The ground-state spin of spins 1 and 5/2 on an elongated hexagonal pyramid

Sites 1…12 have spin s = 5/2; site 13 has spin s = 1. H = Σ J Sᵢ·Sⱼ over 24 bonds:
J = 3 on 1–13, 2–13, 3–13, 4–13, 5–13, 6–13
J = 2 on the path 1–2–…–6, the path 7–8–…–12, 1–6, 1–7, 2–8, 3–9, 4–10, 5–11, 6–12, 7–12
Without diagonalizing, which total spin from 0 to 31 has the least energy E(S)? M is the total Sᶻ.

Bounds, including those in the coupled state's steps, are rounded outwards (lower ones down, upper ones up). Differences and the percentage come from the printed bounds.

Lieb–Mattis fails on the loop 1–2–13–1, with its 3 antiferromagnetic bonds. A best collinear state turns 2, 4, 6, 7, 9, 11 down and frustrates 1–13, 3–13, 5–13, for an energy −270 + 2×22.5 = −225 and |M| = 1.

S(A) sums the spins on the sites A, and a ⊗ b → c gives the sizes of two spins and of their sum. In a coupled state Sᵢ acts as gᵢS(A) (projection theorem), with g = 1 at first. Joining A to B adds the energy K times the product S(A)·S(B), where K = Σ J gᵢgⱼ over the bonds between them:
  Align S(1,8) to 5: g = 1/2.
  Align S(2,4,6) to 15/2: g = 1/3.
  Align S(5,10,12) to 15/2: g = 1/3.
  S(2,4,6) with S₁₃, 15/2 ⊗ 1 → 15/2: product (63.75 − 63.75 − 2)/2 = −1, K = 3×3×(1/3) = 3, energy −3; g scales by (63.75 − 1)/63.75 = 251/255 and 4/255.
  S(2,4,6,13) with S₉, 15/2 ⊗ 5/2 → 10: product (110 − 63.75 − 8.75)/2 = 18.75, K = 0, energy 0; g scales by (63.75 + 18.75)/110 = 3/4 and 1/4.
  S(5,10,12) with S₁₁, 15/2 ⊗ 5/2 → 5: product (30 − 63.75 − 8.75)/2 = −21.25, K = 3×2×(1/3) = 2, energy −42.5; g scales by (63.75 − 21.25)/30 = 17/12 and −5/12.
  S(2,4,6,9,13) with S₃, 10 ⊗ 5/2 → 15/2: product (63.75 − 110 − 8.75)/2 = −27.5, K = 2×2×(251/1020) + 2×(1/4) + 3×(1/85) = 155/102, energy −8525/204; g scales by (110 − 27.5)/63.75 = 22/17 and −5/17.
  S(1,8) with S(5,10,11,12), 5 ⊗ 5 → 10: product (110 − 30 − 30)/2 = 25, K = 0, energy 0; g scales by 1/2 and 1/2.
  S(1,5,8,10,11,12) with S₇, 10 ⊗ 5/2 → 15/2: product (63.75 − 110 − 8.75)/2 = −27.5, K = 2×2×(1/4) + 2×(17/72) = 53/36, energy −2915/72; g scales by (110 − 27.5)/63.75 = 22/17 and −5/17.
  S(1,5,7,8,10,11,12) with S(2,3,4,6,9,13), 15/2 ⊗ 15/2 → 0: product (0 − 63.75 − 63.75)/2 = −63.75, K > 1.83240, energy < −116.815.
So min E ≤ −3 − 42.5 − 8525/204 − 2915/72 − 116.815 < −244.59, with S = 0. A matrix-product state certifies E(0) ≤ −253.97. Any sector with a lower bound above that is out.

Split H − 12M into solvable pieces and their symmetry images, whose minima add up to a lower bound. M′ is a piece's own M:
  S₇·S₈ − 2M′ is least at 5/2 ⊗ 5/2 → 1: −7.75 − 2×1 = −9.75; likewise S₇·S₁₂, S₈·S₉, S₉·S₁₀, S₁₀·S₁₁ and S₁₁·S₁₂
  S₁₃·S(1…6) is least at 1 ⊗ 15 → 14: −16
  0.5 S(1,2,13)² − 2M′ is least at spin 1: 0.5×2 − 2×1 = −1; likewise S(1,6,13)², S(2,3,13)², S(3,4,13)², S(4,5,13)² and S(5,6,13)²
  S(1,8)·S(2,7) − 4M′ is least at 5 ⊗ 5 → 3: −24 − 4×3 = −36 [6 images]
Bonds in several pieces get their full J: 2×1 = 2 on 1–2, 1–7, 7–8; 3×1 = 3 on 1–13 (and bonds equivalent by symmetry). The pieces' fields total 2×4 + 2×2 = 12 on 1…12; 6×2 = 12 on 13. Subtract the squares' s(s+1) terms, 58.5. The sum is −6×9.75 − 16 − 6×1 − 6×36 − 58.5 = −355, so at M = S, E(S) ≥ −355 + 12S. That reaches −253.97 at S ≈ 8.42, and excludes S ≥ 9.

A moment bound minimizes ⟨H⟩ requiring only ⟨O†O⟩ ≥ 0 for spin polynomials O of a given degree (at degree 3, scalars and vectors on connected sites), and that S² acts as S(S+1) in the moments used. Optimality adds two facts about a sector's lowest state: ⟨[H, Sᵢ·Sⱼ×Sₖ]⟩ = 0, and ⟨[O, [H, O]]⟩ ≥ 0 for O = Σ c Sᵢ·Sⱼ. Certified bounds on E(S) (costs are for S = 0), with a dash where one wasn't run:
S | multiplets | degree 1 (12 moments, <0.1 s) ≥ | degree 2 (322, 0.4 s) ≥ | + optimality (322, 0.5 s) ≥ | + degree 3 (1955, 7 s) ≥ | trial ≤
0 | 5,696,691 | −320.38 | −254.66 | −254.53 | −254.03 | −253.97
1 | 1.7×10⁷ | −320.37 | −254.11 | −253.97 | −253.30 | −253.15
2 | 2.6×10⁷ | −319.09 | −252.53 | – | – | –
3 | 3.4×10⁷ | −316.80 | −249.93 | – | – | –
4 | 4.0×10⁷ | −313.49 | −246.31 | – | – | –
5 | 4.3×10⁷ | −309.19 | −241.67 | – | – | –
6 | 4.3×10⁷ | −303.88 | −235.99 | – | – | –
7 | 4.1×10⁷ | −297.56 | −229.29 | – | – | –
8 | 3.8×10⁷ | −290.24 | −221.57 | – | – | –
The spins not listed are already excluded.

Degree 1 removes none; degree 2 removes S = 2 to 8; optimality removes none; degree 3 removes S = 1. E(0) is enclosed to 0.06 (0.024% of 253.97). So the ground state has S = 0, and not the collinear 1. The lowest level of another spin lies between −253.3 + 253.97 = 0.67 and −253.15 + 254.03 = 0.88 higher. In H − hM, no higher spin crosses before h = 0.67.

Uncertified, symmetrized ⟨Sᵢ·Sⱼ⟩ at S = 0 in the last relaxation (trial state in brackets), for one bond of each symmetry class: −6.63 (−6.63) on 1–2, −6.95 (−6.95) on 1–7, −0.49 (−0.49) on 1–13, −6.85 (−6.85) on 7–8.